Order of two Bloch levels at K in a hexagonal lattice with plane group p6mm

A particle in the infinite continuum has H = −∇² + V, with

V = −0.2 C₁ − 0.3 C₂
C₁ = cos(2x − y) + cos(x − 2y) + cos(x + y)
C₂ = cos 2x + cos 2y + cos(2x − 2y)

The coordinates are the phases bᵢ·r of the cell's reciprocal basis, so ∇² = ∂x² + ∂x∂y + ∂y², with energies in units of ħ²b₁²/2m. Reciprocal vectors G = (h, j) have integer entries, and |G|² = h² + hj + j².

At Bloch vectors ±k, with k = (1/3, 1/3), sector A is odd under (x, y) → (−x, −x + y) and (x, x − y). Sector B is even under (−x, −x + y), and odd under (−x + y, y). Bound their lowest levels, E_A and E_B, and Δ = E_B − E_A.

Bounds are rounded outwards (lower ones down, upper ones up). Percentages, and bounds on Δ for this V, come from the printed numbers.

Term by term, V ≥ v = −(0.2×3 + 0.3×3) = −1.5.

Sector A has symmetrized waves of kinetic energy 1/3, 4/3, 7/3, …, of which 16 are needed.

function | kinetic energy t | mean square
f₁ = cos(2x/3 − y/3) − cos(x/3 + y/3) | 1/3 | 1
f₂ = cos(4x/3 − 2y/3) − cos(2x/3 + 2y/3) | 4/3 | 1
f₃ = cos(5x/3 − y/3) − cos(4x/3 + y/3) | 7/3 | 1
f₄ = cos(5x/3 − 4y/3) − cos(x/3 + 4y/3) | 7/3 | 1
f₅ = cos(4x/3 − 5y/3) − cos(x/3 − 5y/3) | 7/3 | 1
f₆ = cos(7x/3 − 2y/3) − cos(5x/3 + 2y/3) | 13/3 | 1
f₇ = cos(7x/3 − 5y/3) − cos(2x/3 + 5y/3) | 13/3 | 1
f₈ = cos(5x/3 − 7y/3) − cos(2x/3 − 7y/3) | 13/3 | 1
f₉ = cos(8x/3 − 4y/3) − cos(4x/3 + 4y/3) | 16/3 | 1
f₁₀ = cos(8x/3 − y/3) − cos(7x/3 + y/3) | 19/3 | 1
f₁₁ = cos(8x/3 − 7y/3) − cos(x/3 + 7y/3) | 19/3 | 1
f₁₂ = cos(10x/3 − 5y/3) − cos(5x/3 + 5y/3) | 25/3 | 1
f₁₃ = cos(10x/3 − 2y/3) − cos(8x/3 + 2y/3) | 28/3 | 1
f₁₄ = cos(11x/3 − 4y/3) − cos(7x/3 + 4y/3) | 31/3 | 1
f₁₅ = cos(11x/3 − 7y/3) − cos(4x/3 + 7y/3) | 31/3 | 1
f₁₆ = cos(11x/3 − y/3) − cos(10x/3 + y/3) | 37/3 | 1

C₁f₁ = (1/2) f₂ − (1/2) f₄ − (1/2) f₅ − (1/2) f₆ + (1/2) f₈ + (1/2) f₉
C₂f₁ = −(1/2) f₃ + (1/2) f₅ − (1/2) f₇ − (1/2) f₈ + (1/2) f₁₀ + (1/2) f₁₁
Vf₁ = −0.1 f₂ + 0.15 f₃ + 0.1 f₄ − 0.05 f₅ + 0.1 f₆ + 0.15 f₇ + 0.05 f₈ − 0.1 f₉ − 0.15 f₁₀ − 0.15 f₁₁
C₁f₃ = −(1/2) f₇ + (1/2) f₁₁ − (1/2) f₁₃ + (1/2) f₁₄
C₂f₃ = −(1/2) f₁ − (1/2) f₅ + (1/2) f₈ − (1/2) f₁₂ + (1/2) f₁₅ + (1/2) f₁₆
Vf₃ = 0.15 f₁ + 0.15 f₅ + 0.1 f₇ − 0.15 f₈ − 0.1 f₁₁ + 0.15 f₁₂ + 0.1 f₁₃ − 0.1 f₁₄ − 0.15 f₁₅ − 0.15 f₁₆

So f₁ has energy θ = 1/3, and squared couplings (after normalization) w₂ = 0.1² = 0.01, w₃ = 0.15² = 0.0225, w₄ = 0.1² = 0.01, w₅ = 0.05² = 0.0025, w₆ = 0.1² = 0.01, w₇ = 0.15² = 0.0225, w₈ = 0.05² = 0.0025, w₉ = 0.1² = 0.01, w₁₀ = 0.15² = 0.0225 and w₁₁ = 0.15² = 0.0225. Orthogonal to f₁ and f₃, H ≥ t + v ≥ 4/3 − 1.5 = −1/6. So E = −0.188 is a lower bound if the Schur complement of H − E on f₁ and f₃ is nonnegative. Each other function lowers that by at most the product of its couplings over t + v − E, which leaves [[a, b], [b, c]], with
a = 391/750 − 0.01/(8/375) − 0.0125/(383/375) − 0.035/(1133/375) − 0.01/(1508/375) − 0.045/(1883/375) ≥ 0.0173
c = 1891/750 − 0.0225/(383/375) − 0.0325/(1133/375) − 0.01/(1883/375) − 0.0225/(2633/375) − 0.01/(3008/375) − 0.0325/(3383/375) − 0.0225/(4133/375) ≥ 2.4764
|b| = |0.15 + 0.0075/(383/375) − 0.0075/(1133/375) − 0.015/(1883/375)| ≤ 0.1519
As a > 0 and ac ≥ b², E_A ≥ −0.188. From above, f₁ + u f₃ has energy (1/3 + 0.3 u + (7/3) u²)/(1 + u²), and u = −0.075 gives E_A ≤ 0.323.

Sector B starts at t = 1/3, 4/3, 7/3, …, of which ten are needed.

function | t | mean square
g₁ = sin(2x/3 − y/3) − sin(x/3 − 2y/3) − sin(x/3 + y/3) | 1/3 | 3/2
g₂ = sin(4x/3 − 2y/3) − sin(2x/3 − 4y/3) − sin(2x/3 + 2y/3) | 4/3 | 3/2
g₃ = sin(5x/3 − 4y/3) + sin(5x/3 − y/3) − sin(4x/3 − 5y/3) − sin(4x/3 + y/3) − sin(x/3 − 5y/3) − sin(x/3 + 4y/3) | 7/3 | 3
g₄ = sin(7x/3 − 5y/3) + sin(7x/3 − 2y/3) − sin(5x/3 − 7y/3) − sin(5x/3 + 2y/3) − sin(2x/3 − 7y/3) − sin(2x/3 + 5y/3) | 13/3 | 3
g₅ = sin(8x/3 − 4y/3) − sin(4x/3 − 8y/3) − sin(4x/3 + 4y/3) | 16/3 | 3/2
g₆ = sin(8x/3 − 7y/3) + sin(8x/3 − y/3) − sin(7x/3 − 8y/3) − sin(7x/3 + y/3) − sin(x/3 − 8y/3) − sin(x/3 + 7y/3) | 19/3 | 3
g₇ = sin(10x/3 − 5y/3) − sin(5x/3 − 10y/3) − sin(5x/3 + 5y/3) | 25/3 | 3/2
g₈ = sin(10x/3 − 8y/3) + sin(10x/3 − 2y/3) − sin(8x/3 − 10y/3) − sin(8x/3 + 2y/3) − sin(2x/3 − 10y/3) − sin(2x/3 + 8y/3) | 28/3 | 3
g₉ = sin(11x/3 − 7y/3) + sin(11x/3 − 4y/3) − sin(7x/3 − 11y/3) − sin(7x/3 + 4y/3) − sin(4x/3 − 11y/3) − sin(4x/3 + 7y/3) | 31/3 | 3
g₁₀ = sin(11x/3 − 10y/3) + sin(11x/3 − y/3) − sin(10x/3 − 11y/3) − sin(10x/3 + y/3) − sin(x/3 − 11y/3) − sin(x/3 + 10y/3) | 37/3 | 3

C₁g₁ = −(1/2) g₂ + (1/2) g₃ − (1/2) g₄ + (1/2) g₅
C₂g₁ = (1/2) g₃ − (1/2) g₄ + (1/2) g₆
Vg₁ = 0.1 g₂ − 0.25 g₃ + 0.25 g₄ − 0.1 g₅ − 0.15 g₆
C₁g₃ = g₁ − g₂ − (1/2) g₄ + (1/2) g₆ − (1/2) g₈ + (1/2) g₉
C₂g₃ = g₁ + (1/2) g₃ − (1/2) g₄ − g₇ + (1/2) g₉ + (1/2) g₁₀
Vg₃ = −0.5 g₁ + 0.2 g₂ − 0.15 g₃ + 0.25 g₄ − 0.1 g₆ + 0.3 g₇ + 0.1 g₈ − 0.25 g₉ − 0.15 g₁₀

Here θ = 1/3, and w₂ = 0.1² = 0.01, w₃ = 0.25²×2 = 0.125, w₄ = 0.25²×2 = 0.125, w₅ = 0.1² = 0.01 and w₆ = 0.15²×2 = 0.045. Keeping g₁ and g₃, with E = −0.211 below 4/3 − 1.5:
a = 1633/3000 − 0.01/(133/3000) − 0.125/(9133/3000) − 0.01/(12133/3000) − 0.045/(15133/3000) ≥ 0.2663
c = 7183/1500 − 0.04/(133/3000) − 0.125/(9133/3000) − 0.02/(15133/3000) − 0.09/(21133/3000) − 0.02/(24133/3000) − 0.125/(27133/3000) − 0.045/(33133/3000) ≥ 3.8082
|b| = |−0.5 − 0.02/(133/3000) − 0.125/(9133/3000) − 0.03/(15133/3000)| ≤ 0.9982
As a > 0 and ac ≥ b², E_B ≥ −0.211. From above, g₁ + u g₃ has energy (1/3 − u + (131/30) u²)/(1 + 2 u²), and u = 0.13 gives E_B ≤ 0.269.

So far −0.534 ≤ Δ ≤ 0.457, which leaves the order open. Now let P project on a sector's n functions of least kinetic energy, listed above or not. Ritz's upper bound ignores the rest. Schur's lower bound keeps the couplings to them, but lowers V to −1.5 among them. Aronszajn's lowers W = V + 1.5 ≥ 0 to WP(PWP)⁻¹PW, and also bounds the second level, which Temple's inequality needs.

sector | n | Ritz (upper) | Schur | Aronszajn | Temple | (upper − best lower)/splitting | time
A | 1 | 0.34 | −0.19 | −0.19 | no bound | 545% | 3 ms
A | 5 | 0.307 | 0.283 | 0.283 | 0.236 | 25% | 3 ms
A | 12 | 0.29056 | 0.29036 | 0.29037 | 0.28916 | 0.20% | 3 ms
A | 29 | 0.2904028 | 0.2903982 | 0.2903983 | 0.2903393 | 0.0046% | 4 ms
A | 64 | 0.29039864 | 0.29039863 | 0.29039863 | 0.29039863 | 1.0×10⁻⁵% | 8 ms
B | 1 | 0.34 | −0.20 | −0.19 | no bound | 545% | 3 ms
B | 3 | 0.249 | 0.170 | 0.177 | −0.074 | 74% | 3 ms
B | 7 | 0.1946 | 0.1930 | 0.1930 | 0.1780 | 1.6% | 3 ms
B | 16 | 0.1932122 | 0.1932109 | 0.1932109 | 0.1931799 | 0.0013% | 3 ms

Hence −0.09718774 ≤ Δ ≤ −0.09718643, and B is lower. Among all the levels at this k (uncertified), E_A is shared by bands 2 and 3 and E_B is band 1.

First-order perturbation theory gives Δ = 0, missing the splitting. Second order gives 1/3 − 0.01/1 − 0.035/2 − 0.035/4 − 0.01/5 − 0.045/6 ≈ 0.2876 for A, which is provably too low, by about 2.9% of |Δ|. For B it gives 1/3 − 0.01/1 − 0.125/2 − 0.125/4 − 0.01/5 − 0.045/6 ≈ 0.2201, which is provably too high, by about 28% of |Δ|.

By Hellmann–Feynman, ⟨C⟩ is a level's slope in that term's amplitude. Every term has mean 0 in f₁ and g₁. The means in the converged states are uncertified.

term | mean in state A | in state B
C₁ | 0.12 | 0.69
C₂ | 0.20 | 0.55

Removing any one term leaves a proved |Δ| ≤ 0.000001.